22 spin-polarized electrons on Haldane's sphere at 2l = 41 with softened Coulomb repulsion

N = 22 spin-polarized electrons share the 42 orbitals of one Landau level on a sphere, a finite shell with l = 41/2. That is one flux quantum below the value 2l = 2 N − 2 of the composite-fermion liquid ν = 1/2 state. With n_m the number of pairs of angular momentum 2l − m (m odd), and Haldane's pseudopotentials V_m as coefficients,
H = 0.2548 n₁ + 0.2129 n₃ + 0.1869 n₅ + 0.1692 n₇ + 0.1562 n₉ + 0.1464 n₁₁ + 0.1387 n₁₃ + 0.1324 n₁₅ + 0.1274 n₁₇ + 0.1231 n₁₉ + 0.1196 n₂₁ + 0.1167 n₂₃ + 0.1142 n₂₅ + 0.1122 n₂₇ + 0.1105 n₂₉ + 0.1091 n₃₁ + 0.108 n₃₃ + 0.1071 n₃₅ + 0.1065 n₃₇ + 0.1061 n₃₉ + 0.106 n₄₁.
These are the rounded values for 1/√(r² + 9) (in units of e²/εℓ) in the n = 0 Landau level, with r the chord in magnetic lengths ℓ and radius √(41/2). There is no neutralizing background. Bound the ground-state energy E.

Bounds are rounded outwards (lower ones down, upper ones up), and the certificate's constant down. Gaps come from the printed numbers.

The 21 numbers n_m ≥ 0 sum to 231. Spread evenly over the pair states they give 36.021, the mean energy of all 5.1×10¹¹ states. The occupations 110000001111111111000000000011111111100001 of the L_z orbitals give E ≤ 35.464. An unrestricted determinant (1 s) gives E ≤ 35.420. Gaps to the best upper bound are given as shares of the 0.601 gained below that mean.

Minimizing ⟨H⟩ over mean n_m, under conditions that every state obeys, bounds E from below. The rank-k density multipole has the square G_k = 22 + 2 Σ R_k(m) n_m ≥ 0, where the 6j symbol in R_k(m) = 42(−1)^m{41/2 41/2 41−m; 41/2 41/2 k} makes it a polynomial in x = (41 − m)(42 − m)/881.5 − 1: R₁ = x, R₂ = (5289 x² + 6 x − 1763)/3520. The 20 holes form h_m = n_m − (1/21) w_m ≥ 0 pairs in a channel of w_m states, so n₁ ≥ 27/7, n₃ ≥ 11/3, n₅ ≥ 73/21 and so on.
With G₁ alone, the minimum 32.454 has n₁₁ ≈ 53.88 and n₁₃ ≈ 177.12, where R₁ ≈ 0.055, −0.079 and G₁ = 0. Dually, with rounded multipliers, every V_m ≥ 0.1432 + 0.0575 R₁, and Σ R_k n_m ≥ −11, so E ≥ 231·0.1432 − 11·0.0575 ≥ 32.446.
With G₁ and G₂ alone, the minimum 34.194 has n₇ ≈ 73.78, n₉ ≈ 100.50 and n₄₁ ≈ 56.72, where R₂ ≈ −0.316, −0.442, 1.000 and G₁ = G₂ = 0. Dually, again with rounded multipliers, every V_m ≥ 0.1522 + 0.0678 R₁ + 0.0215 R₂, so E ≥ 231·0.1522 − 11·0.0893 ≥ 34.175.
With G₁, …, G₃ alone, the minimum 34.943 has n₅ ≈ 99.78, n₇ ≈ 18.19, n₂₁ ≈ 9.32 and n₂₃ ≈ 103.72, where R₃ ≈ −0.434, −0.421, 0.428, 0.347 and G₁ = G₂ = G₃ = 0.
With G₁, …, G₄ alone, the minimum 35.164 has n₃ ≈ 35.61, n₅ ≈ 55.33, n₁₅ ≈ 44.50, n₁₉ ≈ 71.30 and n₃₉ ≈ 24.26, where R₄ ≈ −0.427, −0.316, 0.232, −0.158, 0.933 and G₁ = G₂ = G₃ = G₄ = 0.
Each row gives the bound, and the multipole that its minimum violates most, both from unrounded n_m.
conditions | E ≥ | gap | worst multipole | time
G_k, k ≤ 1 | 32.454 | 494% | G₂ = −206 | <1 ms
G_k, k ≤ 2 | 34.194 | 204% | G₃ = −210 | 2 ms
G_k, k ≤ 3 | 34.943 | 79% | G₄ = −134 | 3 ms
G_k, k ≤ 4 | 35.164 | 43% | G₅ = −103 | 3 ms
G_k, k ≤ 5 | 35.228 | 32% | G₆ = −59 | 4 ms
G_k, k ≤ 6 | 35.238 | 30% | G₂₆ = −54 | 6 ms
G_k, k ≤ 8 | 35.239 | 30% | G₁₂ = −61 | 8 ms
G_k, k ≤ 10 | 35.239 | 30% | G₁₂ = −61 | 10 ms
G_k, k ≤ 12 | 35.241 | 30% | G₁₃ = −34 | 10 ms
G_k, k ≤ 16 | 35.244 | 29% | G₁₇ = −25 | 30 ms
G_k, k ≤ 20 | 35.247 | 29% | G₂₉ = −12 | 40 ms
G_k, k ≤ 28 | 35.247 | 29% | G₃₀ = −11 | 0.1 s
G_k, k ≤ 41 | 35.247 | 29% | all ≥ 0 | 0.2 s
all G_k, holes | 35.247 | 29% | all ≥ 0 | 0.2 s
Onsager's choice, subtracting the potential's own multipole expansion, gives 35.225 (gap 32%).

A rounded certificate for the full linear program subtracts
0.03956 G₁ + 0.01859 G₂ + 0.00815 G₃ + 0.00322 G₄ + 0.00105 G₅ + 0.0002 G₆ + 0.00002 G₁₂ + 0.00006 G₁₃ + 0.00015 G₁₄ + 0.00027 G₁₅ + 0.0003 G₁₆ + 0.00023 G₁₇ + 0.00011 G₁₈ + 0.00002 G₂₉ + 0.00003 G₃₀ + 0.00001 G₃₇ + 0.00005 h₁₇ + 0.00002 h₃₁ + 0.00004 h₃₃ + 0.00002 h₃₇
from H, leaving the constant −1.583163 and pair energies ≥ 0.159426. So E ≥ 231·0.159426 − 1.583163 ≥ 35.244. The best trial state's excess of 0.176 over that sits, by unrounded values, in G₂ (28%), G₃ (22%), G₁ (21%), G₄ (13%) and G₅ (6%), with the other 10% in smaller terms. The unrounded certificate, which isn't printed, proves the stronger 35.247.

For cubic O, O†O + OO† has no three-body part, so it constrains the n_m too. Its positivity for O = a†a†a† (T1: 57 blocks up to 7×7, 0.2 s) gives 35.270 (gap 25%). Adding O = a†a†a (T2: 61 blocks up to 21×21, 0.6 s) gives 35.293 (gap 21%). In all, 35.293 ≤ E ≤ 35.420, with the lower bound from the run with T2, whose own certificate isn't printed.

The mean n_m for m ≤ 19 at each optimum, and the structure factor from all the unrounded n_m (uncertified):
m | x | spread evenly | linear program | + T1, T2 | best trial
1 | 0.86 | 21.73 | 4.35 | 10.49 | 13.96
3 | 0.68 | 20.66 | 44.86 | 28.99 | 24.86
5 | 0.51 | 19.59 | 15.66 | 20.54 | 21.66
7 | 0.35 | 18.51 | 4.50 | 17.11 | 16.81
9 | 0.20 | 17.44 | 17.30 | 17.41 | 15.99
11 | 0.06 | 16.37 | 22.21 | 17.00 | 16.91
13 | −0.08 | 15.29 | 27.14 | 15.74 | 17.00
15 | −0.20 | 14.22 | 15.94 | 14.43 | 15.62
17 | −0.32 | 13.15 | 2.33 | 13.13 | 13.63
19 | −0.43 | 12.07 | 7.50 | 12.42 | 11.81
G_k/22 for k = 1, …, 12, linear program: 0, 0, 0, 0, 0, 0, 0.94, 3.57, 1.64, 0.44, 1.30, 0.
+ T1, T2: 0.00, 0.01, 0.05, 0.14, 0.38, 0.84, 1.04, 1.30, 1.10, 0.86, 0.66, 0.50.
Best trial: 0.04, 0.12, 0.22, 0.32, 0.43, 0.59, 1.12, 0.98, 0.78, 0.67, 0.61, 0.56.

Adding ⟨H⟩ ≤ 35.42 and extremizing each quantity proves that every ground state has 9.42 ≤ ⟨n₁⟩ ≤ 21.24, 9.75 ≤ ⟨n₃⟩ ≤ 33.83, 1.09 ≤ ⟨G₇⟩ ≤ 51.00 and G₁ ≤ 3.29. As L(L + 1) = 440.75 G₁, its angular momentum is L ≤ 37, out of a possible 220.